The spin population of Al in triplet AlAs from energy bounds alone

AlAs has a bond of 2.55 Å, with z pointing from Al to As. Ĥ is the Coulomb Hamiltonian of 8 electrons (38 more are frozen) in 8 orbitals: 10σ² 11σ² 12σ² 5π² of Hartree–Fock (ROHF) in cc-pVTZ, and the 3 virtual combinations closest to the STO-3G space. Its rounded integrals define a finite-basis problem, not the continuum one. Energies are in mEh, with totals counted from E(ROHF) = −2476.148 Eh. The spin-averaged Fock levels are 10σ −704 (91% on As), 11σ −424 (64% on Al), 12σ −271 (53% on Al), 5π −153 (96% on As), 6π 247 (96% on Al) and 13σ 367 (72% on Al). Percentages are uncertified weights of orbitals on atoms and, below, of vectors in excitations i → a of the ROHF determinant (only the largest are listed).

ψ is the lowest of 584 ³A₂ states (in C₂v), and A is the spin population of Al, n↑ − n↓ on that atom for the largest S_z. Operators are projected on these states. Atomic orbitals are the valence STO-3G functions, projected on the active orbitals and Löwdin-orthogonalized. Enclose ⟨A⟩ in ψ from the concavity of the lowest energy of Ĥ + λA, using a sharp floor under the second level and these trial states, found anew at each λ in fixed orbitals: configuration interaction truncated by excitation rank. Bounds are rounded outwards. Widths are taken from the printed bounds; other table entries, intermediate steps and diagnostics use unrounded values.

As exceptions, the worked example's bounds on ⟨A⟩, its δ, each λ* and ratios quoted in the text come from the printed numbers. The Ritz bound U is rounded up, and Temple's L down.

The ROHF value is 0.0889. A's spectrum lies between A₋ = −2 and A₊ = 4. With ψ as a trial state, the lowest ³A₂ level of Ĥ + λ(A − 0.09) obeys E₀(λ) ≤ E₀(0) + λ(⟨A⟩ − 0.09). So ⟨A⟩ is enclosed by a Ritz bound U ≥ E₀(0) and Temple's L = E − σ²/(β − E) ≤ E₀(±λ), where E and σ are a trial state's mean energy and spread. β is the second level (at λ = 0, 83% 12σ² → 5π 6π) rounded down, and is proved by an untimed Cholesky factorization after lifting the lowest state. λ is in mEh.

CISDT (280 functions) has U = −27.16. At λ = 50, L = −30.712 − 21.023²/(277 + 30.712) ≈ −32.15, so ⟨A⟩ ≥ 0.09 + (−32.15 + 27.16)/50 ≈ −0.01. At λ = −50, L = −27.584 − 21.208²/(179 + 27.584) ≈ −29.77, so ⟨A⟩ ≤ 0.09 + (−27.16 + 29.77)/50 ≈ 0.15.
λ | E | σ | β | L | ⟨A⟩
−200 | −91.31 | 72.9 | −92 | none | –
−100 | −32.95 | 22.7 | 104 | −36.71 | ≤ 0.19
−50 | −27.58 | 21.2 | 179 | −29.77 | ≤ 0.15
−20 | −26.81 | 20.8 | 211 | −28.63 | ≤ 0.17
−10 | −26.91 | 20.7 | 221 | −28.64 | ≤ 0.24
0 | −27.17 | 20.7 | 231 | −28.83 | –
10 | −27.59 | 20.7 | 241 | −29.19 | ≥ −0.12
20 | −28.16 | 20.7 | 250 | −29.71 | ≥ −0.04
50 | −30.71 | 21.0 | 277 | −32.15 | ≥ −0.01
100 | −37.41 | 22.1 | 319 | −38.78 | ≥ −0.03
200 | −57.98 | 25.8 | 349 | −59.61 | ≥ −0.08

Summed over excited states, the uncertified curvature −E₀″(0) is χ = 2×0.126²/331 (86% 11σ 12σ → 5π 6π) + 2×0.381²/343 (71% 5π → 6π) + 2×0.260²/369 (85% 12σ → 13σ) + 2×0.213²/500 (85% 11σ → 13σ) + … ≈ 0.00158. If the uncertainty δ = U − L(0) = 1.67 and χ stayed constant, ±λ would give a width of 2δ/λ + χλ, which is least, 0.15, at λ* = √(3.34/0.00158) ≈ 46. Of the actual 0.16, rounding aside, about 53% comes from curvature, 41% from the errors of L and the rest from the error of U.

For each trial space, trying round λ in a range set by λ*, the excitation gap and A's spread, and with the width in units of 0.0331, the distance from ROHF's 0.0889 to the uncertified true 0.0558:
trial | dimension | ms each | δ | λ* | best λ tried | lower | upper | width
ROHF | 1 | <0.1 | 100 | 360 | 200, −100 | −0.5 | 2.5 | 91
CIS | 12 | 0.2 | 100 | 360 | 500, −100 | −0.4 | 2.5 | 88
CISD | 91 | 0.3 | 3.7 | 68 | 100, −50 | −0.06 | 0.19 | 7.6
CISDT | 280 | 2 | 1.7 | 46 | ±50 | −0.01 | 0.15 | 4.8
CISDTQ | 496 | 7 | 0.034 | 6.6 | ±5 | 0.045 | 0.067 | 0.66
CISDTQ5 | 580 | 11 | 0.00011 | 0.37 | ±0.5 | 0.0551 | 0.0564 | 0.039

From CISDT to CISDTQ5, δ shrinks 15000-fold and the width 120-fold. The ROHF value, 0.08894, is first excluded by CISDTQ, and CISDTQ5 proves that correlation in this space lowers ⟨A⟩ by 0.0325 to 0.0339. ⟨A⟩ is positive, as CISDTQ is the first to prove. Of the uncertified shift, −0.0331, changes of spin occupation (chiefly 10σ +0.002, 5π −0.009 and 6π +0.005) supply 0.0057. The other −0.0388 is off-diagonal, A_pq times the spin density matrix, with its largest terms from 12σ–13σ (2×0.333×(−0.0421) ≈ −0.028), 10σ–13σ (2×0.207×(−0.0369) ≈ −0.015) and 5π–6π (4×0.206×0.00759 ≈ 0.0063).

Varying Al–As, with new orbitals but λ kept near its best value above, CISDTQ5 gives:
Al–As | ROHF value | β − U | δ | λ | lower | upper
2.20 Å | 0.169 | 254 | 0.00024 | ±0.5 | 0.1499 | 0.1518
2.55 Å | 0.089 | 258 | 0.00011 | ±0.5 | 0.0551 | 0.0564
3.00 Å | 0.033 | 255 | 3.0×10⁻⁵ | ±0.2 | −0.02443 | −0.02379
3.40 Å | 0.013 | 218 | 1.1×10⁻⁵ | ±0.2 | −0.06363 | −0.06315
4.10 Å | 0.002 | 169 | 4.0×10⁻⁶ | ±0.2 | −0.09266 | −0.09221

So ⟨A⟩ falls at each step from 2.20 Å to 4.10 Å, and it has opposite signs at 2.55 Å and 3.00 Å.